# Selected configuration interaction with a rigorous bound on everything left out: 5 electrons in 5 orbitals of the radical cation of dimethylformamide

C₃H₇NO⁺, the radical cation of dimethylformamide (SMILES CN(C)C=O, with its heavy atoms numbered from the left). Bond lengths in Å: N–C4 1.40; C4–H12 1.10. We keep 5 electrons in 5 delocalized ROHF/6-31G orbitals of the doublet, named by their main parts, and freeze the other 34. Filled in the mean field: 1 = σ(N–C4) + σ(C4–H12), 2 = σ(N–C4) − σ(C4–H12). Half filled: 3 = p(N). Empty: 4 = σ*(N–C4) − σ*(C4–H12), 5 = σ*(N–C4) + σ*(C4–H12). The exchange integrals (pq|pq) listed below are rounded up, to keep the repulsion positive.

H = Σ h_pq E_pq + ½ Σ (pq|rs) (E_pq E_rs − δ_qr E_ps), where E_pq = a†_p↑ a_q↑ + a†_p↓ a_q↓. It is defined by these rounded integrals, in millihartree, with h_pq = h_qp and (pq|rs) = (qp|rs) = (rs|pq). Any others are zero.
h11 = −3371, h22 = −2729, h33 = −2303, h44 = −2076, h55 = −1876, h12 = −85, h13 = 10, h14 = 83, h15 = −55, h23 = −6, h24 = −217, h25 = 97, h35 = −6, h45 = −184
(11|11) = 726, (11|22) = 478, (11|33) = 496, (11|44) = 577, (11|55) = 516, (22|22) = 627, (22|33) = 304, (22|44) = 539, (22|55) = 540, (33|33) = 554, (33|44) = 389, (33|55) = 349, (44|44) = 577, (44|55) = 519, (55|55) = 566
(12|12) = 85, (13|13) = 41, (14|14) = 115, (15|15) = 55, (23|23) = 9, (24|24) = 90, (25|25) = 106, (34|34) = 15, (35|35) = 10, (45|45) = 111
(11|12) = 81, (11|13) = −5, (11|14) = −10, (11|15) = 32, (11|23) = 3, (11|24) = 103, (11|25) = −27, (11|34) = −2, (11|35) = 3, (11|45) = 114, (22|12) = −76, (22|13) = 1, (22|14) = −52, (22|15) = −16, (22|23) = −11, (22|24) = −13, (22|25) = −32, (22|34) = 5, (22|35) = 1, (22|45) = −69, (33|12) = 88, (33|13) = 1, (33|14) = 75, (33|15) = 69, (33|23) = 11, (33|24) = 80, (33|25) = 16, (33|34) = −7, (33|35) = 3, (33|45) = 106, (44|12) = −11, (44|13) = −4, (44|14) = −42, (44|15) = 3, (44|23) = −5, (44|24) = 34, (44|25) = −8, (44|34) = 1, (44|45) = 7, (55|12) = −8, (55|13) = −1, (55|14) = −45, (55|15) = −24, (55|23) = −6, (55|24) = 16, (55|25) = −65, (55|34) = 3, (55|35) = 3, (55|45) = 3
(12|13) = 1, (12|14) = 51, (12|15) = 24, (12|23) = 7, (12|24) = 35, (12|25) = 5, (12|34) = −2, (12|35) = 2, (12|45) = 81, (13|14) = 1, (13|23) = 17, (13|24) = −1, (13|25) = 1, (13|34) = 20, (13|35) = 16, (13|45) = −2, (14|15) = 55, (14|23) = 4, (14|24) = −9, (14|25) = 62, (14|34) = −3, (14|35) = −2, (14|45) = 23, (15|23) = 3, (15|24) = 34, (15|25) = 19, (15|34) = −3, (15|45) = 26, (23|24) = 5, (23|25) = 1, (23|34) = 9, (23|35) = 7, (23|45) = 7, (24|25) = −47, (24|34) = −4, (24|35) = 3, (24|45) = 70, (25|34) = 1, (25|35) = −4, (25|45) = −26, (34|35) = 11, (34|45) = −5, (35|45) = 3

Proved bounds are rounded outwards, and the gaps between them come from the printed numbers. Means, estimates and other approximate numbers below are rounded one at a time, so a list of them can miss its exact total in the last digit, and one that shows as zero may just be small.

Let E be the lowest energy of 5 electrons with total spin 1/2. Diagonalizing H among a few configurations gives an upper bound, and second-order perturbation theory estimates what the others add. The aim is to turn that estimate into a lower bound, without using any matrix element between two of the others. Write n1 = E_11, T12 = E_12 + E_21 and so on.

## A cheap bound that depends only on the occupations

Let δn = n − (2, 2, 1, 0, 0), and let X_pq be δn_p for p = q and T_pq for p < q. Let W = ½ Σ (pq|rs) X_pq X_rs, summed over p ≤ q and r ≤ s. Then H − W is a one-electron operator, which is h plus the mean field's Hartree potential, less its Hartree energy and the self-interaction ½ Σ (pr|rq) E_pq:
H − W = −10261.5 − 978 δn1 − 673.5 δn2 − 463.5 δn3 + 91 δn4 + 161 δn5 − 3 T12 + 3 T13 + 19.5 T14 + 20 T15 − 7.5 T23 + 15.5 T24 − 7 T25 − 2.5 T34 + 4 T35 − 2.5 T45
Completing the square on each T in W leaves a screened repulsion between the δn alone. Rounded, with its diagonal lowered until an exact Cholesky factorization shows that W − W′ is a sum of squares, it is
W′ = 256.5 δn1² + 248 δn2² + 198 δn3² + 249 δn4² + 243 δn5² + 501 δn1 δn2 + 395 δn1 δn3 + 489 δn1 δn4 + 479 δn1 δn5 + 399 δn2 δn3 + 488 δn2 δn4 + 475 δn2 δn5 + 396 δn3 δn4 + 394 δn3 δn5 + 486 δn4 δn5
Squaring a_p ± a_q and its adjoint shows that ±T_pq is at most n_p + n_q, at most 4 − n_p − n_q, and so at most 2. Bound each T in H − W by the first of these if the mean field puts fewer than two electrons in p and q, by the second if it puts more, and otherwise by 2. Then H ≥ M, where
M = −10402.5 − 972 δn1 − 663 δn2 − 459.5 δn3 + 86 δn4 + 154.5 δn5 + W′

From here on, write the occupations in a row, and measure energies from that of the mean-field determinant 22100, which is −9858. M is −544.5 there, so it is a poor bound by itself. But it is positive for most occupations, and only two of the 51 ways to occupy the orbitals with this spin have M ≤ 0:
22100: −544.5, 21200: −294

## Completing the square on the coupling

Let P project on some chosen occupations, with all their spin couplings, and Q on the rest. Take an energy L below the M of all the rest, and let D = Q (M − L) Q and C = Q H P. Then
H − L = (D + C)† D⁻¹ (D + C) + Q (H − M) Q + [P (H − L) P − C† D⁻¹ C].
The first two terms are nonnegative, so E ≥ L whenever the small matrix in brackets is. That matrix is second-order perturbation theory, with M in its denominators in place of the true energies. In each round below, the matrix in brackets was checked to be positive in exact arithmetic, and the upper bound, which is the lowest eigenvalue of PHP rounded up, was checked too. We stop if the two bounds differ by less than 1 millihartree plus 12% of the upper bound's size. Start with P as the occupations just listed.

## Round 1

P has two states. The upper bound is 0.0, and the highest L that works is −45.4. The lowest eigenvector x of the matrix in brackets has its main weights of about 1.00 on 22100.
For the main occupations outside P, the table shows the length v of the part of Hx that has them, the mean energy H̄ of that part, and how much it lowers the energy of x in perturbation theory and in the bound. The table has up to ten of them, those for which its last column is largest.

| occupations | v | H̄ | M | v²/(H̄ − L) | v²/(M − L) |
| --- | --- | --- | --- | --- | --- |
| 20120 | 90.0 | 1756 | 989.5 | 4.5 | 7.8 |
| 20111 | 66.5 | 1910 | 1066 | 2.3 | 4.0 |
| 20102 | 106.0 | 1946 | 1154.5 | 5.6 | 9.4 |
| 12110 | 24.5 | 1113 | 530 | 0.5 | 1.0 |
| 12101 | 19.6 | 1249 | 602.5 | 0.3 | 0.6 |
| 11111 | 107.5 | 2233 | 1383.5 | 5.1 | 8.1 |
| 11102 | 26.9 | 2246 | 1469 | 0.3 | 0.5 |
| 02120 | 115.0 | 2487 | 1637.5 | 5.2 | 7.9 |
| 02111 | 77.8 | 2688 | 1708 | 2.2 | 3.5 |
| 02102 | 55.0 | 2773 | 1790.5 | 1.1 | 1.6 |

Summed over everything outside P, with unrounded values, the energy of x is lowered by about 27.5 in perturbation theory and by 45.4 in the bound.
In the table, the difference is largest for 20120, 20111, 20102, 11111, 02120 and 02111, so move those into P.

## Round 2

P has 14 states. The upper bound is −26.5, and the highest L that works is −32.5. The lowest eigenvector x of the matrix in brackets has its main weights of about 0.99 on 22100.

| occupations | v | H̄ | M | v²/(H̄ − L) | v²/(M − L) |
| --- | --- | --- | --- | --- | --- |
| 21110 | 13.4 | 787 | 213.5 | 0.2 | 0.7 |
| 21101 | 9.4 | 834 | 289 | 0.1 | 0.3 |
| 20210 | 5.7 | 1418 | 469 | 0.0 | 0.1 |
| 12110 | 26.3 | 1108 | 530 | 0.6 | 1.2 |
| 12101 | 20.9 | 1244 | 602.5 | 0.3 | 0.7 |
| 11210 | 6.6 | 1564 | 794.5 | 0.0 | 0.1 |
| 11120 | 9.8 | 2009 | 1310 | 0.0 | 0.1 |
| 11102 | 29.0 | 2244 | 1469 | 0.4 | 0.6 |
| 02102 | 60.4 | 2773 | 1790.5 | 1.3 | 2.0 |
| 00122 | 25.3 | 4099 | 3416.5 | 0.2 | 0.2 |

Summed over everything outside P, with unrounded values, the energy of x is lowered by about 3.3 in perturbation theory and by 6.1 in the bound.
In the table, the difference is largest for 21110, 21101, 12110, 12101, 11102 and 02102, so move those into P.

## Round 3

P has 25 states. The upper bound is −29.4, and the highest L that works is −30.2. The lowest eigenvector x of the matrix in brackets has its main weights of about 0.98 on 22100.

Summed over everything outside P, with unrounded values, the energy of x is lowered by about 0.4 in perturbation theory and by 0.7 in the bound.
The two bounds are now close, so stop here.

## Result

So −9888.2 ≤ E ≤ −9887.4 is proved for this Hamiltonian. The window is 0.8 millihartree wide, against the 29.4 by which the upper bound lies below the mean-field determinant. Diagonalizing in floating point gives E ≈ −9887.9, which isn't part of the proof.

# The same method for 5 electrons in 5 orbitals of the radical cation of dimethylformamide with its N–C4 bond stretched to 2.00 Å

C₃H₇NO⁺, the radical cation of dimethylformamide (SMILES CN(C)C=O, with its heavy atoms numbered from the left), with its N–C4 bond stretched from 1.40 to 2.00 Å. Bond lengths in Å: C4–O 1.19; C4–H12 1.10. We keep 5 electrons in 5 delocalized ROHF/6-31G orbitals of the doublet, named by their main parts, and freeze the other 34. Filled in the mean field: 1 = σ(N–C4) + σ(C4–H12), 2 = σ(N–C4) − σ(C4–H12). Half filled: 3 = p(N). Empty: 4 = σ*(N–C4–O) − σ*(C4–H12), 5 = σ*(N–C4–O) + σ*(C4–H12). The exchange integrals (pq|pq) listed below are rounded up, to keep the repulsion positive.

H = Σ h_pq E_pq + ½ Σ (pq|rs) (E_pq E_rs − δ_qr E_ps), where E_pq = a†_p↑ a_q↑ + a†_p↓ a_q↓. It is defined by these rounded integrals, in units of 5 millihartree, with h_pq = h_qp and (pq|rs) = (qp|rs) = (rs|pq). Any others are zero.
h11 = −545, h22 = −531, h33 = −433, h44 = −422, h55 = −312, h12 = −24, h13 = 1, h14 = 11, h15 = −24, h23 = −1, h24 = −29, h25 = 12, h34 = −1, h45 = −1
(11|11) = 111, (11|22) = 94, (11|33) = 62, (11|44) = 96, (11|55) = 104, (22|22) = 105, (22|33) = 90, (22|44) = 91, (22|55) = 80, (33|33) = 124, (33|44) = 72, (33|55) = 41, (44|44) = 103, (44|55) = 86, (55|55) = 124
(12|12) = 32, (13|13) = 4, (14|14) = 17, (15|15) = 17, (23|23) = 10, (24|24) = 20, (25|25) = 14, (34|34) = 3, (45|45) = 11
(11|12) = −13, (11|14) = −9, (11|15) = 10, (11|23) = −1, (11|24) = −4, (11|25) = −5, (11|34) = 1, (11|45) = −5, (22|12) = 11, (22|14) = 5, (22|15) = 5, (22|24) = 14, (22|25) = −1, (22|45) = 1, (33|12) = 29, (33|14) = 9, (33|15) = 4, (33|23) = 2, (33|24) = 27, (33|34) = −2, (33|45) = 4, (44|12) = 4, (44|14) = −11, (44|15) = 10, (44|23) = −1, (44|24) = 2, (44|25) = −9, (44|45) = 5, (55|12) = −31, (55|14) = −3, (55|23) = −1, (55|24) = −18, (55|25) = 1, (55|34) = 1, (55|45) = −8
(12|14) = 3, (12|15) = 1, (12|23) = 1, (12|24) = 20, (12|25) = −1, (12|34) = −1, (12|45) = 7, (13|23) = 6, (13|34) = 2, (14|15) = −7, (14|24) = 6, (14|25) = 7, (14|34) = −1, (14|45) = −1, (15|24) = 2, (15|25) = −13, (15|45) = 6, (23|24) = 1, (23|34) = 4, (24|25) = 1, (24|34) = −1, (24|45) = 2, (25|45) = −8

Let E be the lowest energy of 5 electrons with total spin 1/2.

## A cheap bound that depends only on the occupations

Let δn = n − (2, 2, 1, 0, 0), and let X_pq be δn_p for p = q and T_pq for p < q. Let W = ½ Σ (pq|rs) X_pq X_rs, summed over p ≤ q and r ≤ s. Then H − W is a one-electron operator, which is h plus the mean field's Hartree potential, less its Hartree energy and the self-interaction ½ Σ (pr|rq) E_pq:
H − W = −1843.5 − 163.5 δn1 − 133.5 δn2 − 75.5 δn3 − 53 δn4 + 14 δn5 + 2.5 T12 + T13 + 8 T14 + 6 T15 − 1.5 T23 + 10.5 T24 − 1.5 T25 − 0.5 T34 − 0.5 T45
Completing the square on each T in W leaves a screened repulsion between the δn alone. Rounded, with its diagonal lowered until an exact Cholesky factorization shows that W − W′ is a sum of squares, it is
W′ = 44 δn1² + 44.5 δn2² + 41.5 δn3² + 44 δn4² + 46 δn5² + 89 δn1 δn2 + 72 δn1 δn3 + 86 δn1 δn4 + 89 δn1 δn5 + 74 δn2 δn3 + 86 δn2 δn4 + 89 δn2 δn5 + 72 δn3 δn4 + 68 δn3 δn5 + 89 δn4 δn5
Squaring a_p ± a_q and its adjoint shows that ±T_pq is at most n_p + n_q, at most 4 − n_p − n_q, and so at most 2. Bound each T in H − W by the first of these if the mean field puts fewer than two electrons in p and q, by the second if it puts more, and otherwise by 2. Then H ≥ M, where
M = −1898.5 − 160 δn1 − 129.5 δn2 − 73.5 δn3 − 54 δn4 + 13.5 δn5 + W′

From here on, write the occupations in a row, and measure energies from that of the mean-field determinant 22100, which is −1767. M is −131.5 there, so it is a poor bound by itself. But it is positive for most occupations, and only eight of the 51 ways to occupy the orbitals with this spin have M ≤ 0:
22100: −131.5, 22010: −98.5, 22001: −25, 21200: −63.5, 21110: −53.5, 21020: −16.5, 12200: −31.5, 12110: −23.5

## Completing the square on the coupling

In each round below, the matrix in brackets was checked to be positive in exact arithmetic, and the upper bound, which is the lowest eigenvalue of PHP rounded up, was checked too. Start with P as the occupations just listed.

## Round 1

P has ten states. The upper bound is −0.33, and the highest L that works is −20.34. The lowest eigenvector x of the matrix in brackets has its main weights of about 0.97 on 22100 and 0.02 on 21110.

| occupations | v | H̄ | M | v²/(H̄ − L) | v²/(M − L) |
| --- | --- | --- | --- | --- | --- |
| 20210 | 1.50 | 180.0 | 15.5 | 0.01 | 0.06 |
| 20120 | 24.73 | 225.0 | 29.5 | 2.49 | 12.27 |
| 20102 | 15.13 | 439.0 | 160.5 | 0.50 | 1.27 |
| 12101 | 2.46 | 212.2 | 43 | 0.03 | 0.10 |
| 11120 | 12.67 | 266.1 | 59.5 | 0.56 | 2.01 |
| 11111 | 13.12 | 324.4 | 124 | 0.50 | 1.19 |
| 11102 | 18.15 | 447.5 | 190.5 | 0.70 | 1.56 |
| 02120 | 17.58 | 271.0 | 88.5 | 1.06 | 2.84 |
| 02111 | 9.64 | 329.5 | 153 | 0.27 | 0.54 |
| 02102 | 16.03 | 421.0 | 219.5 | 0.58 | 1.07 |

Summed over everything outside P, with unrounded values, the energy of x is lowered by about 6.77 in perturbation theory and by 23.08 in the bound.
In the table, the difference is largest for 20120, so move that into P.

## Round 2

P has eleven states. The upper bound is −2.18, and the highest L that works is −11.48. The lowest eigenvector x of the matrix in brackets has its main weights of about 0.99 on 22100.

| occupations | v | H̄ | M | v²/(H̄ − L) | v²/(M − L) |
| --- | --- | --- | --- | --- | --- |
| 20210 | 1.54 | 180.0 | 15.5 | 0.01 | 0.09 |
| 20102 | 13.89 | 439.0 | 160.5 | 0.43 | 1.12 |
| 12101 | 1.68 | 212.4 | 43 | 0.01 | 0.05 |
| 12020 | 1.27 | 179.0 | 11.5 | 0.01 | 0.07 |
| 11120 | 9.99 | 266.4 | 59.5 | 0.36 | 1.41 |
| 11111 | 13.32 | 326.0 | 124 | 0.53 | 1.31 |
| 11102 | 18.56 | 447.6 | 190.5 | 0.75 | 1.71 |
| 02120 | 15.19 | 271.0 | 88.5 | 0.82 | 2.31 |
| 02111 | 9.78 | 329.5 | 153 | 0.28 | 0.58 |
| 02102 | 16.81 | 421.0 | 219.5 | 0.65 | 1.22 |

Summed over everything outside P, with unrounded values, the energy of x is lowered by about 3.88 in perturbation theory and by 9.95 in the bound.
In the table, the difference is largest for 20102, 11120, 11111, 11102, 02120, 02111 and 02102, so move those into P.

## Round 3

P has 25 states. The upper bound is −6.13, and the highest L that works is −6.66. The lowest eigenvector x of the matrix in brackets has its main weights of about 0.97 on 22100.

Summed over everything outside P, with unrounded values, the energy of x is lowered by about 0.18 in perturbation theory and by 0.66 in the bound.
The two bounds are now close, so stop here.

## Result

So −1773.66 ≤ E ≤ −1773.13 is proved for this Hamiltonian. The window is 0.53 wide (about 2.6 millihartree), against the 6.13 by which the upper bound lies below the mean-field determinant. Diagonalizing in floating point gives E ≈ −1773.28, which isn't part of the proof.

# The same method for 5 electrons in 5 orbitals of the radical cation of dimethylformamide with its N–C4 bond stretched to 2.90 Å

C₃H₇NO⁺, the radical cation of dimethylformamide (SMILES CN(C)C=O, with its heavy atoms numbered from the left), with its N–C4 bond stretched from 1.40 to 2.90 Å. Bond lengths in Å: C4–O 1.19; C4–H12 1.10. We keep 5 electrons in 5 delocalized ROHF/6-31G orbitals of the doublet, named by their main parts, and freeze the other 34. Filled in the mean field: 1 = σ(C4–H12), 2 = sp(N). Half filled: 3 = p(N). Empty: 4 = π*(C4–O) − σ*(C4–H12), 5 = π*(C4–O) + σ*(C4–H12). The exchange integrals (pq|pq) listed below are rounded up, to keep the repulsion positive.

H = Σ h_pq E_pq + ½ Σ (pq|rs) (E_pq E_rs − δ_qr E_ps), where E_pq = a†_p↑ a_q↑ + a†_p↓ a_q↓. It is defined by these rounded integrals, in units of 5 millihartree, with h_pq = h_qp and (pq|rs) = (qp|rs) = (rs|pq). Any others are zero.
h11 = −480, h22 = −477, h33 = −402, h44 = −360, h55 = −275, h12 = −2, h14 = 10, h15 = −18, h23 = −1, h24 = −23, h25 = −3, h34 = 1, h45 = 5
(11|11) = 139, (11|22) = 44, (11|33) = 33, (11|44) = 92, (11|55) = 122, (22|22) = 138, (22|33) = 112, (22|44) = 55, (22|55) = 40, (33|33) = 125, (33|44) = 43, (33|55) = 31, (44|44) = 97, (44|55) = 86, (55|55) = 124
(12|12) = 2, (14|14) = 14, (15|15) = 25, (23|23) = 14, (24|24) = 11, (25|25) = 2, (34|34) = 1, (45|45) = 13
(11|12) = −6, (11|14) = 3, (11|15) = 11, (11|23) = −1, (11|24) = −13, (11|34) = 1, (11|45) = −11, (22|12) = 4, (22|14) = −5, (22|15) = 3, (22|23) = 1, (22|24) = 25, (22|25) = 2, (22|34) = −1, (22|45) = 3, (33|12) = 3, (33|14) = −3, (33|15) = 2, (33|23) = 2, (33|24) = 21, (33|25) = 2, (33|34) = −2, (33|45) = 2, (44|14) = −9, (44|15) = 11, (44|23) = −1, (44|24) = −10, (44|25) = −3, (44|34) = 1, (44|45) = 7, (55|12) = −6, (55|14) = 9, (55|23) = −1, (55|24) = −12, (55|25) = 1, (55|34) = 1, (55|45) = −11
(12|14) = −3, (12|15) = 1, (12|24) = 1, (12|45) = 2, (14|15) = −9, (14|24) = 1, (14|25) = 2, (14|45) = −5, (15|24) = −2, (15|25) = −4, (15|45) = 10, (23|34) = 3, (24|25) = 1, (24|34) = −1, (24|45) = −1, (25|45) = −3

Let E be the lowest energy of 5 electrons with total spin 1/2.

## A cheap bound that depends only on the occupations

Let δn = n − (2, 2, 1, 0, 0), and let X_pq be δn_p for p = q and T_pq for p < q. Let W = ½ Σ (pq|rs) X_pq X_rs, summed over p ≤ q and r ≤ s. Then H − W is a one-electron operator, which is h plus the mean field's Hartree potential, less its Hartree energy and the self-interaction ½ Σ (pr|rq) E_pq:
H − W = −1650.5 − 171 δn1 − 84.5 δn2 − 57 δn3 − 91 δn4 − 2 δn5 − 0.5 T12 + 0.5 T14 + 9 T15 + 16 T24 + 1.5 T25 − 0.5 T34 − 3 T45
Completing the square on each T in W leaves a screened repulsion between the δn alone. Rounded, with its diagonal lowered until an exact Cholesky factorization shows that W − W′ is a sum of squares, it is
W′ = 44 δn1² + 34.5 δn2² + 39 δn3² + 39.5 δn4² + 44.5 δn5² + 75 δn1 δn2 + 59 δn1 δn3 + 81 δn1 δn4 + 84 δn1 δn5 + 61 δn2 δn3 + 70 δn2 δn4 + 73 δn2 δn5 + 59 δn3 δn4 + 58 δn3 δn5 + 81 δn4 δn5
Squaring a_p ± a_q and its adjoint shows that ±T_pq is at most n_p + n_q, at most 4 − n_p − n_q, and so at most 2. Bound each T in H − W by the first of these if the mean field puts fewer than two electrons in p and q, by the second if it puts more, and otherwise by 2. Then H ≥ M, where
M = −1705 − 170.5 δn1 − 84 δn2 − 57.5 δn3 − 94.5 δn4 − 5 δn5 + W′

From here on, write the occupations in a row, and measure energies from that of the mean-field determinant 22100, which is −1591. M is −114 there, so it is a poor bound by itself. But it is positive for most occupations, and only 15 of the 51 ways to occupy the orbitals with this spin have M ≤ 0:
22100: −114, 22010: −131.5, 22001: −36, 21200: −75, 21110: −120.5, 21101: −29, 21020: −127, 21011: −32.5, 20210: −84.5, 20120: −119, 20111: −28.5, 20021: −21, 12110: −35.5, 12020: −55, 11120: −39

## Completing the square on the coupling

In each round below, the matrix in brackets was checked to be positive in exact arithmetic, and the upper bound, which is the lowest eigenvalue of PHP rounded up, was checked too. Start with P as the occupations just listed.

## Round 1

P has 21 states. The upper bound is −0.85, and the highest L that works is −9.03. The lowest eigenvector x of the matrix in brackets has its main weights of about 0.99 on 22100.

| occupations | v | H̄ | M | v²/(H̄ − L) | v²/(M − L) |
| --- | --- | --- | --- | --- | --- |
| 20102 | 1.58 | 508.0 | 68 | 0.00 | 0.03 |
| 12101 | 1.77 | 202.7 | 56 | 0.01 | 0.05 |
| 12011 | 0.73 | 233.6 | 39.5 | 0.00 | 0.01 |
| 11111 | 7.40 | 254.4 | 51.5 | 0.21 | 0.90 |
| 11102 | 6.12 | 346.1 | 148 | 0.11 | 0.24 |
| 10121 | 1.49 | 435.5 | 55 | 0.00 | 0.03 |
| 02120 | 13.91 | 243.0 | 48 | 0.77 | 3.39 |
| 02111 | 12.53 | 297.5 | 138.5 | 0.51 | 1.06 |
| 02102 | 24.68 | 375.0 | 235 | 1.59 | 2.50 |
| 01112 | 2.23 | 423.4 | 232.5 | 0.01 | 0.02 |

Summed over everything outside P, with unrounded values, the energy of x is lowered by about 3.23 in perturbation theory and by 8.27 in the bound.
In the table, the difference is largest for 11111, 02120, 02111 and 02102, so move those into P.

## Round 2

P has 30 states. The upper bound is −3.99, and the highest L that works is −4.71. The lowest eigenvector x of the matrix in brackets has its main weights of about 0.97 on 22100.

| occupations | v | H̄ | M | v²/(H̄ − L) | v²/(M − L) |
| --- | --- | --- | --- | --- | --- |
| 20102 | 1.29 | 508.0 | 68 | 0.00 | 0.02 |
| 12101 | 3.70 | 202.9 | 56 | 0.07 | 0.23 |
| 12011 | 0.92 | 233.9 | 39.5 | 0.00 | 0.02 |
| 11102 | 6.24 | 346.2 | 148 | 0.11 | 0.25 |
| 10121 | 3.40 | 435.7 | 55 | 0.03 | 0.19 |
| 10112 | 0.96 | 541.6 | 150.5 | 0.00 | 0.01 |
| 02012 | 1.34 | 403.0 | 219.5 | 0.00 | 0.01 |
| 01121 | 0.99 | 333.0 | 137 | 0.00 | 0.01 |
| 01112 | 2.78 | 423.2 | 232.5 | 0.02 | 0.03 |
| 00122 | 2.86 | 605.0 | 238 | 0.01 | 0.03 |

Summed over everything outside P, with unrounded values, the energy of x is lowered by about 0.25 in perturbation theory and by 0.81 in the bound.
In the table, the difference is largest for 12101, 11102 and 10121, so move those into P.

## Round 3

P has 36 states. The upper bound is −4.17, and the highest L that works is −4.32. The lowest eigenvector x of the matrix in brackets has its main weights of about 0.98 on 22100.

Summed over everything outside P, with unrounded values, the energy of x is lowered by about 0.05 in perturbation theory and by 0.16 in the bound.
The two bounds are now close, so stop here.

## Result

So −1595.32 ≤ E ≤ −1595.17 is proved for this Hamiltonian. The window is 0.15 wide (about 0.75 millihartree), against the 4.17 by which the upper bound lies below the mean-field determinant. Diagonalizing in floating point gives E ≈ −1595.22, which isn't part of the proof.